¹²⁵Sn in the d5/2–g7/2–s1/2–d3/2–h11/2 shell model with a quadrupole force

¹²⁵Sn is modelled as 25 neutrons outside an inert ¹⁰⁰Sn core, in the finite basis of the orbits 1d5/2, 0g7/2, 2s1/2, 1d3/2 and 0h11/2 at ε = 0, 0.2, 2.4, 2.6 and 3 MeV. They interact only through the force −0.02 MeV·(r₁r₂/b²)² P₂(cos θ₁₂) between distinct nucleons, for oscillator orbitals of length b. Bound the ground-state energy E, the lowest of 215,897 levels.

Bounds are rounded outwards (lower ones down, upper ones up). Gaps come from the printed numbers, and each set of other percentages is rounded to sum to 100%, counting any unlisted rest.

Some diagonal elements of the interaction V, in MeV:
s1/2–s1/2, J = 0: 0
s1/2–d3/2, J = 1, 2: 0.112, 0.022
s1/2–h11/2, J = 5, 6: 0, 0
d3/2–d3/2, J = 0, 2: −0.121, 0.073
d3/2–h11/2, J = 4…7: −0.091, 0.049, 0.085, −0.055
h11/2–h11/2, J = 0, 2, 4, 6, 8, 10: −0.207, −0.156, −0.056, 0.054, 0.106, 0.011
Between J = 0 pairs in d5/2, g7/2, s1/2, d3/2, h11/2, V ≈ [−0.138, −0.012, −0.194, −0.042, 0; −0.012, −0.144, 0, −0.131, 0; −0.194, 0, 0, −0.158, 0; −0.042, −0.131, −0.158, −0.121, 0; 0, 0, 0, 0, −0.207].

Average over all determinants of (d5/2)⁶ (g7/2)⁸ (s1/2)² (d3/2)⁴ (h11/2)⁵. Pair counts times means of the unrounded V are 15·0.02766 for d5/2–d5/2, 48·0.00171 for d5/2–g7/2, 12·0.05600 for d5/2–s1/2, 24·0.00864 for d5/2–d3/2, 28·0.02058 for g7/2–g7/2, 32·0.02314 for g7/2–d3/2, 8·0.05600 for s1/2–d3/2, 6·0.04033 for d3/2–d3/2 and 10·0.01880 for h11/2–h11/2, with a mean of 0 for the other 117 pairs. With Σε = 31.8, this centroid gives E ≤ 35.38.

H is the sum over 300 pairs of V + (ε₁ + ε₂)/24, whose lowest eigenvalues are at least −0.282 (J = 0⁺), −0.210 (J = 2⁺), −0.160 (J = 0⁺), −0.158 (J = 1⁺), −0.139 (J = 4⁺), −0.133 (J = 2⁺) and −0.066 (J = 2⁺). So E ≥ 300·(−0.282) ≥ −84.60. By Sasaki's bound one pair state holds at most (25 − 1)/2 = 12 pairs, so filling the multiplets gives E ≥ 12·(−0.282) + 60·(−0.210) + 12·(−0.160) + 36·(−0.158) + 108·(−0.139) + 60·(−0.133) + 12·(−0.066) ≥ −47.38.

Minimizing ⟨H⟩ over two-body density matrices that obey necessary conditions gives a lower bound. Coupled to good angular momentum, the matrix has 160 entries. D, Q and G require ⟨O†O⟩ ≥ 0 for O = aa, a†a† and a†a, and T1 and T2 require ⟨O†O + OO†⟩ ≥ 0 for a†a†a† and a†a†a, in blocks labelled by the rank and parity of O. Where a row's optimum clearly violates a block not yet imposed, one is named.
conditions | blocks, largest size | E ≥ | gap | violated eigenvalue | time
D | 17, 9 | −84.31 | 11869% | G(1⁺): −51 | 50 ms
DQ | 34, 9 | 30.63 | 375% | G(1⁺): −2.5 | 0.1 s
DG | 37, 14 | 32.91 | 147% | Q(0⁺): −0.19 | 0.2 s
DQG | 54, 14 | 33.82 | 56% | T2(5/2⁻): −0.16 | 0.2 s
+T1 | 81, 37 | 33.91 | 47% | T2(17/2⁻): −0.11 | 0.9 s
+T2 | 112, 118 | 34.09 | 29% | – | 13 s
From above, Hartree–Fock (0.3 s) gives 34.51 and diagonalization in the better parity sector (107,600 states, 110 s) gives 34.38. So 34.09 ≤ E ≤ 34.38 MeV, with the lower bound from the +T2 row, whose own certificate isn't printed. Gaps to that upper bound are shares of 1.00 MeV, the trial state's gain below the centroid.

In the trial state, the DQG certificate's squares make up its gap of 0.56 MeV (G 66%, Q 34%). Of its 20 G blocks, these matter most. Listed, from unrounded values, are the lowest eigenvalue at the DQ optimum, the MeV lost if the block is dropped, its squares' value in the trial state, and the main transitions in its leading square (where that is well determined).
block | eigenvalue | loss | value | transitions
(1⁺) | −2.50 | 0.30 | 0.05 | 51% g7/2→g7/2, 33% d5/2→d5/2, 11% h11/2→h11/2
(0⁺) | 0.01 | 0.23 | 0.01 | –
(3⁺) | −2.50 | 0.14 | 0.17 | 41% s1/2→g7/2, 12% s1/2→d5/2, 11% h11/2→h11/2
(4⁺) | −0.07 | 0.045 | 0.10 | 40% d3/2→d5/2, 35% s1/2→g7/2, 21% d3/2→g7/2
(2⁺) | −0.79 | 0.0053 | 0.02 | 46% s1/2→d5/2, 31% d3/2→d5/2, 17% d3/2→g7/2

The orbits' occupations (uncertified), and the number of pairs in the fullest J = 0 state, with I the total spin:
optimum | d5/2 | g7/2 | s1/2 | d3/2 | h11/2 | pairs | ⟨I²⟩
DQ | 5.98 | 7.99 | 1.70 | 3.33 | 6.00 | 18.00 | −1088.0
DQG | 5.99 | 7.98 | 1.41 | 2.38 | 7.24 | 1.58 | 0.1
+T1 | 5.98 | 7.98 | 1.47 | 2.29 | 7.29 | 1.14 | 2.7
+T2 | 5.99 | 7.98 | 1.48 | 2.47 | 7.07 | 1.28 | 0.6
Hartree–Fock | 5.99 | 7.98 | 1.48 | 2.55 | 7.00 | 1.00 | 37.3
diagonalization | 5.99 | 7.98 | 1.52 | 2.52 | 7.00 | 1.00 | 15.8

With ⟨H⟩ ≤ 34.38 added, the last rung proves that the lowest state has, on average, 5.81 to 6.00 nucleons in d5/2, 7.80 to 8.00 in g7/2, 0.43 to 2.00 in s1/2, 1.25 to 3.50 in d3/2 and 6.20 to 8.29 in h11/2. So d3/2 holds at least 0.50 fewer than the 4 of simple filling.